Seven quantum particles joined as a network of 11 bonds: bounds from springs

Seven distinguishable particles of mass 1 move in the three-dimensional continuum at zero total momentum. They are bonded along 12, 14, 15, 23, 24, 25, 34, 35, 36, 37, 45, and H = Σpᵢ²/2mᵢ + Σ_bonds v(r), with ħ = 1. Bound the ground-state energy E for v = −1/r and v = r⁴.

Bounds are rounded outwards (lower ones down, upper ones up), and the constants in their formulas in the safe direction. Percentages come from the printed numbers.

If the kinetic energy is at least Σap², with each p conjugate to its bond, then E is at least the sum of the lowest levels e(a) of ap² + v. The naive split divides each particle's 1/2m equally among its bonds. Any springs kr²/2 on the bonds give a split that wastes nothing: if their ground state has ⟨r²⟩ = (3/2)D on a bond, then a = kD²/2 and p = Σₗ⟨rₗ·r⟩pₗ/⟨r²⟩ (optimized Hall–Post). In the tables D, a and e are rounded down in turn, and sums count each bond of a row. For k = 1 the normal modes' z = ω² solve (z − 1)(z − 5)²(z³ − 11z² + 33z − 21) = 0, and are 0.867, 1, 3.86, 5, 5, 6.27, so Σω = ΣD ≈ 10.87.
bonds | naive a | D | a
12, 14, 15 | 1/6 + 1/8 = 7/24 | 0.95837 | 0.45923
23, 34, 35 | 1/8 + 1/10 = 9/40 | 0.91339 | 0.41714
24, 25, 45 | 1/8 + 1/8 = 1/4 | 0.89442 | 0.39999
36, 37 | 1/10 + 1/2 = 3/5 | 1.28702 | 0.82821

For v = −1/r, scaling gives e(a) = −0.25/a. The best springs obey k ∝ 1/D^(3/2), solved by iteration (0.06 s) and rounded.
bond | naive e | e at k = 1 | tuned k | D | a | e
12 (×3) | −0.8572 | −0.5444 | 0.85 | 1.0224 | 0.4442 | −0.5629
23 (×3) | −1.1112 | −0.5994 | 0.9 | 0.9863 | 0.4377 | −0.5712
24 (×3) | −1.0000 | −0.6251 | 1 | 0.9176 | 0.4209 | −0.5940
36 (×2) | −0.4167 | −0.3019 | 0.18 | 2.8747 | 0.7437 | −0.3362
Summing over bonds gives E ≥ −9.7386 (naive), −5.9105 (k = 1) and −5.8567 (tuned k). Parabolas α + 0.147 kr²/2 that touch v lie above it, so envelope theory gives Σα + (3/2)Σω ≤ −7.8115 + 13.5876 × √0.147, and E ≤ −2.6019. A Gaussian with variances sD has ⟨H⟩ ≤ 3.3969/s − 8.2172/√s, so E ≤ −4.9694 at s = 0.684. Write it as exp(−ρ²/4s). Any function of this hyperradius ρ sees at most −0.75487∇² − 33.386/ρ in 18 dimensions, the operator that reproduces those terms, so E ≤ −5.1092.
Thus −5.8567 ≤ E ≤ −5.1092. Relative to the best upper bound, the three splits fall short by 91%, 16% and 15%, and the envelope misses by 49%. Tuning the springs closes 7% of the gap left at k = 1.

For v = r⁴, scaling gives e(a) ≥ 3.79967 a^(2/3). The best springs obey k ∝ D, solved by iteration (0.06 s) and rounded.
bond | naive e | e at k = 1 | tuned k | D | a | e
12 (×3) | 1.671 | 2.26168 | 0.82 | 1.06458 | 0.46466 | 2.27948
23 (×3) | 1.405 | 2.12129 | 0.79 | 1.02052 | 0.41137 | 2.10168
24 (×3) | 1.507 | 2.06274 | 0.78 | 1.00630 | 0.39492 | 2.04527
36 (×2) | 2.703 | 3.35098 | 1 | 1.29593 | 0.83971 | 3.38193
Summing over bonds gives E ≥ 19.155 (naive), 26.03909 (k = 1) and 26.04315 (tuned k). Parabolas α + 3.92 kr²/2 that touch v lie below it, so envelope theory gives Σα + (3/2)Σω ≥ −7.410 + 14.976 × √3.92, and E ≥ 22.240. A Gaussian with variances sD has ⟨H⟩ ≤ 3.7441/s + 193.82 s², so E ≤ 26.372 at s = 0.213. Functions of its hyperradius see at most −0.83203∇² + 0.53839 ρ⁴ in 18 dimensions, so E ≤ 26.285.
Thus 26.04315 ≤ E ≤ 26.285. Relative to the best upper bound, the three splits fall short by 27%, 0.94% and 0.92%, and the envelope misses by 15%. Tuning the springs closes 2% of the gap left at k = 1.